Bosons with three-body repulsion on the dice lattice at filling 1/2

Each site of the infinite dice lattice (a triangular array of A sites, with a B site in every triangle joined to its corners) holds any number of bosons, n = b†b. An A site (1/3 of all) has 6 neighbours, and a B site has 3 neighbours.
H = −Σ_⟨ij⟩ K_ij + Σ u_i, with K_ij = b_i†b_j + h.c. and u = (4/3)n(n − 1)(n − 2).
Bound e, the lowest energy per site at mean density ⟨n⟩ = 1/2.

Bounds and percentage ranges are rounded outwards (lower ends down, upper ends up), and the tail's coefficients down. Gaps and other percentages come from the printed numbers.

Anderson's bound writes H as a sum of overlapping cluster Hamiltonians h, each at least its lowest level. A chemical potential handles the density: replacing u by v = u + 4.24n shifts e by 2.12. Each h conserves N = Σ n, so small N can be diagonalized (levels at or near the minimum are rounded down, to certified floors). For the tail of large N, h is bounded by a sum of one-site floors, since ±K_ij ≤ n_i + n_j.
A bond, from A to B, has h = −K₁₂ + (1/6)v₁ + (1/3)v₂. On |0, 2⟩, |1, 1⟩, |2, 0⟩ it is [212/75, −√2, 0; −√2, 2.12, −√2; 0, −√2, 106/75]. For N = 0…3 the lowest levels are 0, −0.0006, −0.0012, 0.372. For whole n the floor is (2/9)n³ − (2/3)n² + (34/225)n ≥ 0.6n − 134/75 on A and (4/9)n³ − (4/3)n² + (293/225)n ≥ 0.6n − 28/75 on B, so h ≥ 0.6N − 2.16, which is at least 0.24 from N = 4 on. So e ≥ −2.12 + 2 × (−0.0012) ≥ −2.123.

For the star of bonds around an A site, let h be u + 3.79n at the centre, plus the mean of 2u + 7.58n − 6K over its 6 neighbours. For N = 0…6 the lowest levels are 0, −0.229, −0.459, −0.5788, −0.564, −0.412, −0.122, and none is below 0.308 from there to N = 14. For whole n the floor is (4/3)n³ − 4n² + (137/300)n ≥ 3n − 10.42 on the centre and (4/9)n³ − (4/3)n² + 1.1522n ≥ 3n − 5.5434 on each of 6 tips, so h ≥ 3N − 43.6804, which is at least 1.3196 from N = 15 on. The stars add up to H with u replaced by u + 3.79n, so e ≥ −1.895 + 1/3 × (−0.5788) ≥ −2.088.

Trial states bound e from above. The best Gutzwiller product of one-site states that was found has probabilities P(0), P(1), … ≈ 0.456, 0.393, 0.138, 0.013, <0.001, … with |⟨b⟩| = 0.83 on A, and 0.662, 0.282, 0.053, 0.003, <0.001, … with |⟨b⟩| = 0.63 on B. From its unrounded amplitudes, on-site energy 0.0503 and hopping −2.0746 give e ≤ −2.024. Products of clusters of 2 and 1 sites, holding 1/6 of the bonds, give −2.025. Those of 4 sites, holding 5/12 of the bonds, give −2.027.

In the table, a cluster's bonds first have equal weights within a class, each with its share of its ends. Then each u, n and bond gets its own weight. The chemical potential is optimized for every entry. Sectors up to the listed N (lower for a row's smaller clusters) are certified one by one, on symmetric states, which hold the lowest level by Perron–Frobenius. A double star is a bond and every bond that touches it. Gaps from the reweighted bounds to −2.027 are relative to T = 2.08, the size of the hopping energy in the cluster product.
clusters | sites | N ≤ | states in the largest sector | e ≥ (equal) | e ≥ (reweighted) | gap | seconds
bonds | 2 | 24 | 25 | −2.122 | −2.122 | 4.6% | 0.1
4-rings | 4 | 8 | 55 | −2.104 | −2.104 | 3.7% | 0.09
two 4-rings on one bond | 6 | 12 | 3164 | −2.082 | −2.081 | 2.6% | 1
stars | 7, 4 | 14 | 388 | −2.091 | −2.088 | 2.9% | 0.8
double stars | 9 | 21 | 75452 | −2.071 | −2.069 | 2.0% | 61

Once averaged over the lattice's symmetries, a state has the same ⟨n⟩, ⟨u⟩ and ⟨K⟩ throughout each class, and reweighting exploits that. The optimum of the equally weighted double stars has these uncertified averages:
part | averages | its best share of the class's u or K
α: 1 B site of degree 3 | ⟨n⟩ = 0.39, ⟨u⟩ = 0.010 | 0.53
β: 1 A site of degree 6 | ⟨n⟩ = 0.73, ⟨u⟩ = 0.066 | 0.79
γ: 5 B sites of degree 1 | ⟨n⟩ = 0.38, ⟨u⟩ = 0.008 | 0.47
δ: 2 A sites of degree 1 | ⟨n⟩ = 0.73, ⟨u⟩ = 0.051 | 0.21
1 bond α–β | ⟨K⟩ = 1.04 | 0.28
5 bonds β–γ | ⟨K⟩ = 1.04 | 0.48
2 bonds α–δ | ⟨K⟩ = 1.06 | 0.24
After reweighting, ⟨u⟩ = 0.010 on B sites, ⟨u⟩ = 0.066 on A sites and ⟨K⟩ = 1.05 on bonds. Leaving the weights of n, of u or of the bonds unoptimized gives −2.071, −2.069 or −2.071. With all weights free, also making equivalent sites agree on every P(n) up to n = 4 adds nothing visible. At the reweighted optimum (−2.069) the 9-site cluster has N = 4 and 5 with weights 0.50 and 0.50. Thus −2.069 ≤ e ≤ −2.027, and the Gutzwiller bound is too high by 0.14% to 2.2% of T.

With the hopping scaled by s, using reweighted two 4-rings on one bond:
s | e ≥ | Gutzwiller e ≤ | its largest |⟨b⟩|
1/4 | −0.513 | −0.489 | 0.80
1/2 | −1.033 | −0.994 | 0.81
3/4 | −1.556 | −1.507 | 0.82
5/4 | −2.608 | −2.544 | 0.83
3/2 | −3.135 | −3.065 | 0.84
2 | −4.191 | −4.113 | 0.84
As e is concave in s, the true hopping energy at s = 1 is at least (−4.191 + 2.027)/1 = −2.164 and at most (−2.027 + 0.513)/0.75 < −2.018.